Onsager's bound for 60 ions in a round harmonic trap

60 classical point ions move in three dimensions: 30 of kind A (charge q = 1, stiffness s = 1) and 30 of kind B (charge q = 1, stiffness s = 4). A pair at distance r has the energy qq′/r, and the trap gives each particle qsρ²/2, where ρ is its distance from the centre. Enclose the lowest energy E₀.

Bounds are rounded outwards (lower ones down, upper ones up). Percentage gaps come from the printed bounds.

Onsager's idea is to smear each charge over a ball of radius a. By Newton's theorem that can only lower the repulsions, and it adds the self-energy 3q²/(5a). The result is a charged fluid, whose energy is convex in its density, so it can't lie below the fluid's equilibrium.

The fluid. A layer that encloses the charge y balances at ρ³ = y/s, and adds (3/2)(sy²)^(1/3) per unit charge, whose integral is 0.9(sy⁵)^(1/3). Stiffer kinds lie inside, with empty gaps between them.
kind | y | ρ | energy
B | 0 to 30 | 0 to 1.957 | 413.807
A | 30 to 60 | 3.107 to 3.915 | 566.932
The total is 980.739.

Smearing also raises a particle's trap energy by (3/10)qsa². The two costs are least at a³ = q/s, when the ball has the fluid's density, and then total 0.9q²/a. The table uses the unrounded a.
kind | a | cost each | cost in all
A | 1 | 0.9 | 27.000
B | 0.63 | 1.42866 | 42.860
Subtracting 69.860 gives E₀ ≥ 910.87.

The best of 300 numerical descents gives 910.87 ≤ E₀ ≤ 915.49. Its particles lie at these ρ:
kind | fluid | crystal | 2a | median distance to the nearest particle of any kind
A | 3.11–3.91 | 30 at 3.47–3.48 | 2.00 | 2.09
B | 0.00–1.96 | 4 at 0.62–0.65, 26 at 1.49–1.58 | 1.26 | 1.02

Overlapping balls account for 2.8% of the gap (uncertified, from unrounded values): 95 BB pairs within 1.26, the closest at 0.97. The rest is the smeared crystal's energy above the fluid's. Relative to the correlation energy, 65.25, by which the crystal undercuts the 980.739 of the fluid, the gap is 7.1%. Other shapes, each at its best size, do no better:
smearing | lower bound | gap
hollow spheres | 907.39 | 12%
Gaussian clouds | 908.50 | 11%
balls of one radius, 0.737 | 907.44 | 12%

By the virial theorem the trap holds a third of E₀, so in any ground state its energy is between 303.62 and 305.17.